Lattice gas on the stretched triangular lattice, with a hard core, V₂, V₃, V₄ and V₅

The infinite stretched triangular lattice consists of the integer points (x, y) with x + y even, with metric R² = x² + 5y². Each site has an occupation n = 0 or 1, and H = Σ V nᵢnⱼ, counting each pair once, with couplings labelled by symmetry class. No two particles may form a pair of class 1.

class | R² | example | pairs per site
1 | 4 | (0,0) to (2,0) | 1
2 | 6 | (0,0) to (1,1) | 2
3 | 14 | (0,0) to (3,1) | 2
4 | 16 | (0,0) to (4,0) | 1
5 | 20 | (0,0) to (0,2) | 1

Bound the least energy per site E₀ at each density θ from 0 to close packing, for (V₂, V₃, V₄, V₅) = (12, 5, 4, −3), (10, 3, 1, 2), (10, 1, 3, 6) and (5, 4, 2, 1).

With spatial averages θ = ⟨n⟩ and P = ⟨nᵢnⱼ⟩, the energy per site is E = 2V₂P₂ + 2V₃P₃ + V₄P₄ + V₅P₅. An inequality that holds in every state of a small cluster can be averaged over all the cluster's symmetry images. That makes it a linear constraint on these moments in any configuration, periodic or not. Below, a, b, c, … are the values on a cluster's sites, in order, and brackets give the classes of their pairs. Coexisting domains of two structures attain the chord between their points (θ, E). Kanamori's method proves a chord to be E₀ by writing E minus the chord as a sum of nonnegative terms.

For (12, 5, 4, −3), E = 24P₂ + 10P₃ + 4P₄ − 3P₅. A search of periodic cells suggests these structures, with moments (θ, P₂, P₃, P₄, P₅):
I: the empty lattice; (0, 0, 0, 0, 0); E = 0
II: particles only where x ≡ 0 mod 5 (5-site cell); (1/5, 0, 0, 0, 1/5); E = −3/5
III: particles only where x ≡ 0 mod 4 (4-site cell); (1/4, 0, 0, 1/4, 1/4); E = 1/4
IV: particles only where x ≡ 0 mod 3 (3-site cell); (1/3, 0, 1/3, 0, 1/3); E = 7/3
V: particles only where x ≡ 0, 1 mod 5 (5-site cell); (2/5, 1/5, 0, 1/5, 2/5); E = 22/5
VI: particles only where x ≡ 0, 1 mod 4 (4-site cell); (1/2, 1/4, 1/4, 1/2, 1/2); E = 9

On the pair a (0,0), b (0,2) [in class 5], L₁ = ⟨b(1−a)⟩ = θ − P₅ ≥ 0.
Chord I–II is exact, as E + 3θ = 3L₁ + 24P₂ + 10P₃ + 4P₄ ≥ 0.
On the 5-site cluster a (−2,0), b (0,0), c (2,0), d (−1,1), e (1,1) [ab, bc, de excluded; ad, bd, be, ce in class 2; ae, cd in 3; ac in 4], the integer N = a+b+c+d+e has ⟨N⟩ = 5θ and ⟨N²⟩ = 5θ + 8P₂ + 4P₃ + 2P₄, so (N−1)(N−2) ≥ 0 gives L₂ = 1 − 5θ + 4P₂ + 2P₃ + P₄ ≥ 0.
Chord II–III is exact, as E − (17θ − 4) = 3L₁ + 4L₂ + 8P₂ + 2P₃ ≥ 0.
On the parallelogram a (0,0), b (2,0), c (−1,1), d (1,1) [ab, cd excluded; ac, ad, bd in 2; bc in 3], N = a+b+c+d has ⟨N⟩ = 4θ and ⟨N²⟩ = 4θ + 6P₂ + 2P₃, so (N−1)(N−2) ≥ 0 gives L₃ = 1 − 4θ + 3P₂ + P₃ ≥ 0.
Chord III–IV is exact, as E − (25θ − 6) = 3L₁ + 4L₂ + 2L₃ + 2P₂ ≥ 0.
On (−2,0), (0,0), (2,0) [ab, bc excluded; ac in 4], (a+b+c−1)(a+b+c−2) ≥ 0 gives L₄ = 1 − 3θ + P₄ ≥ 0.
Chord IV–V is exact, as E − (31θ − 8) = 3L₁ + 3L₂ + 4L₃ + L₄ ≥ 0.
On (0,0), (2,0), (1,1) [ab excluded; ac, bc in 2], (a+b−c)(a+b−c−1) ≥ 0 gives L₅ = θ − 2P₂ ≥ 0.
Chord V–VI is exact, as E − (46θ − 14) = 3L₁ + 10L₃ + 4L₄ + 3L₅ ≥ 0.
On (0,0), (4,0) [in class 4], L₆ = ⟨b(1−a)⟩ = θ − P₄ ≥ 0.
Also 1/2 − θ = (1/2)L₄ + (1/2)L₆, so VI is close-packed.

So at chemical potential μ the ground state has θ = 1/5 for −3 < μ < 17, θ = 1/4 for 17 < μ < 25, θ = 1/3 for 25 < μ < 31 and θ = 2/5 for 31 < μ < 46. A linear program at fixed θ also bounds E₀, starting from the range that the one-site moment leaves each term alone (Fréchet's inequalities). The table gives its bound at the θ of II, III, IV, V and VI as larger clusters are admitted, and the worst gap there, relative to |E| = 9 of VI.

θ | 1/5 | 1/4 | 1/3 | 2/5 | 1/2 | gap
each term alone (Fréchet) | −3/5 | −3/4 | −1 | −6/5 | −3/2 | 117%
plus L on ≤ 3 sites | −3/5 | −3/4 | −1 | −2/5 | 1/2 | 94%
plus L on ≤ 4 sites | −3/5 | −3/4 | 5/3 | 22/5 | 9 | 11%
plus L on ≤ 5 sites | −3/5 | 1/4 | 7/3 | 22/5 | 9 | 0

For (10, 3, 1, 2), E = 20P₂ + 6P₃ + P₄ + 2P₅. The candidates are:
I: θ = 0, E = 0
VII: particles only where 5x − y ≡ 0 mod 12 (6-site cell); (1/6, 0, 0, 0, 0); E = 0
VIII: particles only at (0,0), with periods (4,0), (2,2) (4-site cell); (1/4, 0, 0, 1/4, 0); E = 1/4
IX: particles only where 5x − y ≡ 0, 4 mod 12 (6-site cell); (1/3, 1/12, 1/12, 1/6, 0); E = 7/3
X: particles only where 9x − y ≡ 0, 4, 8, 14 mod 20 (10-site cell); (2/5, 3/20, 3/20, 1/5, 0); E = 41/10
XI: particles only where x − y ≡ 0 mod 4 (2-site cell); (1/2, 1/4, 1/4, 1/2, 0); E = 7

Chord I–VII is exact, as E = 20P₂ + 6P₃ + P₄ + 2P₅ ≥ 0.
On a (−2,0), b (0,0), c (2,0), d (−1,1), e (1,1), f (3,1), g (0,2), k (2,2), add these lines, whose means follow the arrows:
  −(b + c + d + e + f + k) → −6θ
  ad + bd + be + ce + cf + eg + ek + fk → 8P₂
  bf + cd + dk + fg → 4P₃
  ac + df → 2P₄
  ck → P₅
  bk − ag → 0, in a further class 6, with R² = 24
Over 75 allowed states the least sum is −1, so L₇ = 1 − 6θ + 8P₂ + 4P₃ + 2P₄ + P₅ ≥ 0.
Chord VII–VIII is exact, as E − (3θ − 1/2) = (1/2)L₇ + 16P₂ + 4P₃ + (3/2)P₅ ≥ 0.
On the rhombus a (1,−1), b (0,0), c (2,0), d (1,1) [bc excluded; ab, ac, bd, cd in 2; ad in 5], N = a+b+c+d has ⟨N⟩ = 4θ and ⟨N²⟩ = 4θ + 8P₂ + 2P₅, so (N−1)(N−2) ≥ 0 gives L₈ = 1 − 4θ + 4P₂ + P₅ ≥ 0.
Chord VIII–IX is exact, as E − (25θ − 6) = L₂ + 4L₃ + L₈ + P₅ ≥ 0.
On the sites of L₇, add:
  −g − 2(b + c + d + e + f + k) → −13θ
  bd + be + ce + cf + dg + eg + ek + fk → 8P₂
  bf + cd + dk + fg → 4P₃
  ac + df → 2P₄
  ck → P₅
  bk − ag → 0, in class 6
Over 75 allowed states the least sum is −3, so L₉ = 3 − 13θ + 8P₂ + 4P₃ + 2P₄ + P₅ ≥ 0.
Chord IX–X is exact, as E − ((53/2)θ − 13/2) = 4L₃ + L₈ + (1/2)L₉ + (1/2)P₅ ≥ 0.
Chord X–XI is exact, as E − (29θ − 15/2) = 6L₃ + L₄ + (1/2)L₈ + (3/2)P₅ ≥ 0.
So θ = 1/6 for 0 < μ < 3, θ = 1/4 for 3 < μ < 25, θ = 1/3 for 25 < μ < 53/2 and θ = 2/5 for 53/2 < μ < 29. At θ = 1/2 the linear program's bound, with Fréchet's inequalities always kept, drops from 7 to 11/2 without L₃, 27/4 without L₄ and 41/6 without L₈. No other single L matters there.

For (10, 1, 3, 6), E = 20P₂ + 2P₃ + 3P₄ + 6P₅. The candidates are:
I: θ = 0, E = 0
VII: θ = 1/6, E = 0
XII: particles only where 3x − y ≡ 0 mod 8 (4-site cell); (1/4, 0, 1/8, 0, 0); E = 1/4
XIII: particles only where 2x + y ≡ 0, 1 mod 6 (6-site cell); (1/3, 1/12, 1/6, 0, 0); E = 2
X: θ = 2/5, E = 39/10
XI: θ = 1/2, E = 7

Chord I–VII is exact, as E = 20P₂ + 2P₃ + 3P₄ + 6P₅ ≥ 0.
Chord VII–XII is exact, as E − (3θ − 1/2) = (1/2)L₇ + 16P₂ + 2P₄ + (11/2)P₅ ≥ 0.
Chord XII–XIII is exact, as E − (21θ − 5) = L₂ + 4L₈ + 2P₄ + 2P₅ ≥ 0.
Chord XIII–X is exact, as E − ((57/2)θ − 15/2) = 2L₄ + 4L₈ + (1/2)L₉ + (3/2)P₅ ≥ 0.
Chord X–XI is exact, as E − (31θ − 17/2) = 2L₃ + 3L₄ + (7/2)L₈ + (5/2)P₅ ≥ 0.
So θ = 1/6 for 0 < μ < 3, θ = 1/4 for 3 < μ < 21, θ = 1/3 for 21 < μ < 57/2 and θ = 2/5 for 57/2 < μ < 31. At θ = 1/2 the linear program's bound drops from 7 to 27/4 without L₃, 23/4 without L₄ and 35/6 without L₈. No other single L matters there.

For (5, 4, 2, 1), E = 10P₂ + 8P₃ + 2P₄ + P₅. The candidates are:
I: θ = 0, E = 0
VII: θ = 1/6, E = 0
VIII: θ = 1/4, E = 1/2
XIV: particles only where x − y ≡ 0 mod 3 (3-site cell); (1/3, 1/6, 0, 0, 0); E = 5/3
V: θ = 2/5, E = 14/5
XI: θ = 1/2, E = 11/2

Chord I–VII is exact, as E = 10P₂ + 8P₃ + 2P₄ + P₅ ≥ 0.
Chord VII–VIII is exact, as E − (6θ − 1) = L₇ + 2P₂ + 4P₃ ≥ 0.
On a (0,0), b (1,1), c (3,1), d (0,2) [bc excluded; ab, bd in 2; ac, cd in 3; ad in 5], N = a+b+c+d has ⟨N⟩ = 4θ and ⟨N²⟩ = 4θ + 4P₂ + 4P₃ + 2P₅, so (N−1)(N−2) ≥ 0 gives L₁₀ = 1 − 4θ + 2P₂ + 2P₃ + P₅ ≥ 0.
Chord VIII–XIV is exact, as E − (14θ − 3) = 2L₂ + L₁₀ + 2P₃ ≥ 0.
On (0,0), (5,1), (0,2) [ac in 5; ab, bc in a further class 7, with R² = 30], (a−b+c)(a−b+c−1) ≥ 0 gives θ + P₅ − 2P₇ ≥ 0. On the parallelogram a (−2,0), b (0,0), c (1,1), d (3,1) [ab, cd excluded; bc in 2; ac, bd in 3; ad in 7], N = a+b+c+d has ⟨N⟩ = 4θ and ⟨N²⟩ = 4θ + 2P₂ + 4P₃ + 2P₇, so (N−1)(N−2) ≥ 0 gives 1 − 4θ + P₂ + 2P₃ + P₇ ≥ 0. Adding these two with weights 1 and 2 cancels P₇ and leaves L₁₁ = 2 − 7θ + 2P₂ + 4P₃ + P₅ ≥ 0.
Chord XIV–V is exact, as E − (17θ − 4) = 2L₂ + L₁₁ ≥ 0.
Chord V–XI is exact, as E − (27θ − 8) = 4L₃ + 2L₄ + 2L₅ + L₁₁ ≥ 0.
So θ = 1/6 for 0 < μ < 6, θ = 1/4 for 6 < μ < 14, θ = 1/3 for 14 < μ < 17 and θ = 2/5 for 17 < μ < 27. At θ = 1/2 the linear program's bound drops from 11/2 to 9/2 without L₃, 5 without L₄ and 53/10 without L₅. No other single L matters there.

The searches whose results were kept took 0.2 s, with candidate clusters and inequalities already listed.